4 + 7 unequal charges on the sphere S² with the Gaussian core exp(−3r²)

11 classical particles lie on the unit sphere in ℝ³: 4 of kind A with charge q = 1 and 7 of kind B with charge q = 2. A pair at chord distance r has the energy qq′ times exp(−3r²). Enclose the lowest total energy E₀.

Bounds are rounded outwards (lower ones down, upper ones up). Unless stated otherwise, gaps come from the printed bounds, and shares of the gap are rounded so that they add up.

With t = x·y = 1 − r²/2, two unit charges have f(t) = exp(6t − 6). The zonal polynomials of S² are P₁ = t, P₂ = (3t² − 1)/2, P₃ = (5t³ − 3t)/2, P₄ = (35t⁴ − 30t² + 3)/8, … By the addition theorem, Σ_ij z_i z_j P_k(t_ij) ≥ 0 for any weights z.

First take z = q. Then any h = Σ c_k P_k ≤ f with c₁, c₂, … ≥ 0 gives E₀ ≥ [324c₀ − 32h(1)]/2, as Σq = 18 and Σq² = 32. That is the Delsarte–Yudin problem for M = 81/8 ≈ 10.125 equal particles. If their low multipoles vanished, a particle's partners would have Σ t^j = M⟨t^j⟩ − 1, with the uniform average ⟨t^j⟩, that is −1, 2.375, −1, 1.025, −1, … The best h of degree m touches f at the nodes t of their Gauss or Radau rule, with weights w, and proves 16 Σ w f. The table uses the unrounded t and w.
m | t (w) | f(t) | lower bound
1 | −0.110 (9.13) | 0.001284 | 0.18
2 | −1 (2.18), 0.169 (6.95) | 6.144×10⁻⁶, 0.006842 | 0.76
3 | −0.664 (4.07), 0.338 (5.05) | 4.602×10⁻⁵, 0.01882 | 1.524
4 | −1 (0.6), −0.547 (3.86), 0.365 (4.67) | 6.144×10⁻⁶, 9.293×10⁻⁵, 0.02221 | 1.665

A single h touches f at the same t for all pairs, whatever their charges. Instead give pairs of the kinds a and b their own h_ab = c_ab + Σ G_k[a, b] P_k ≤ f. If the matrices G_k are positive semidefinite, each multipole term T_k = ½ Σ_ij q_i q_j G_k[a_i, a_j] P_k(t_ij) is nonnegative, and E is a constant plus Σ_pairs qq′(f − h_ab) + Σ T_k. A certificate of degree 4, checked in interval arithmetic, is
h_AA = 0.054516 + 0.14311 P₁ + 0.15111 P₂ + 0.10635 P₃ + 0.04384 P₄
h_AB = 0.043676 + 0.10572 P₁ + 0.1063 P₂ + 0.06542 P₃ + 0.02117 P₄
h_BB = 0.033516 + 0.0781 P₁ + 0.07478 P₂ + 0.04042 P₃ + 0.01023 P₄
The G_k pass an exact positivity test, with determinants 1.7×10⁻⁷, 3.2×10⁻⁷, 1.9×10⁻⁵, 3.1×10⁻⁷. The constant is qq′c_ab for each pair, less ½q² Σ_k G_k[a, a] for each particle:
E₀ ≥ 6 × 0.054516 + 56 × 0.043676 + 84 × 0.033516 − 2 × 0.44441 − 14 × 0.20353 = 1.850056.

Semidefinite programs give the best certificates. The middle columns are the dual optimum's nearest shell with at least 0.05 partners, as t (partners), and are uncertified.
degree | A around A | A around B | B around B | lower bound | seconds
1 | −0.037 (3) | −0.084 (4) | −0.13 (6) | 0.19 | 0.07
2 | 0.274 (2.88) | 0.207 (2.79) | 0.14 (4.76) | 0.79 | 0.1
4 | 0.571 (1.95) | 0.431 (1.57) | 0.321 (3.47) | 1.8521 | 0.2
5 | 0.571 (1.95) | 0.431 (1.57) | 0.321 (3.47) | 1.8521 | 0.2
9 | 0.573 (1.76) | 0.436 (1.64) | 0.32 (3.39) | 1.8595 | 0.4
16 | 0.568 (1.95) | 0.435 (1.55) | 0.323 (3.44) | 1.8600 | 0.8

The best of 800 numerical descents (point group Cs) has its nearest pairs in these ranges (up to four in a row).
pairs | t (partners) | energy of all such pairs
A around A | 0.66 (0.5), 0.5 (1), −0.45 (1), −1 (0.5) | 0.2320
A around B | 0.51 to 0.43 (1.57), −0.001 (0.29), −0.26 (0.29), −0.44 to −0.53 (1.57) | 0.9800
B around B | 0.39 (0.57), 0.32 to 0.22 (2.86), −0.51 (0.57), −0.59 (0.29) | 0.7388
So 1.8600 ≤ E₀ ≤ 1.9508. Relative to the upper bound, the gap is 15% with a single h of degree 4, and with matrices 90% at degree 1, 60% at 2, 5.1% at 4, 5.1% at 5, 4.7% at 9 and 4.7% at 16.

From unrounded values, the last gap comes from f − h on AB pairs (29%), T₄ (15%), f − h on BB pairs (14%), T₃ (13%) and other terms, each no larger (29% in all). In the degree-16 certificate, the top eigenvectors of G₁, G₂, …, times the charges, weight a B 1.47, 1.38, 1.21, 1.01 times as much as an A, against the charge ratio 2.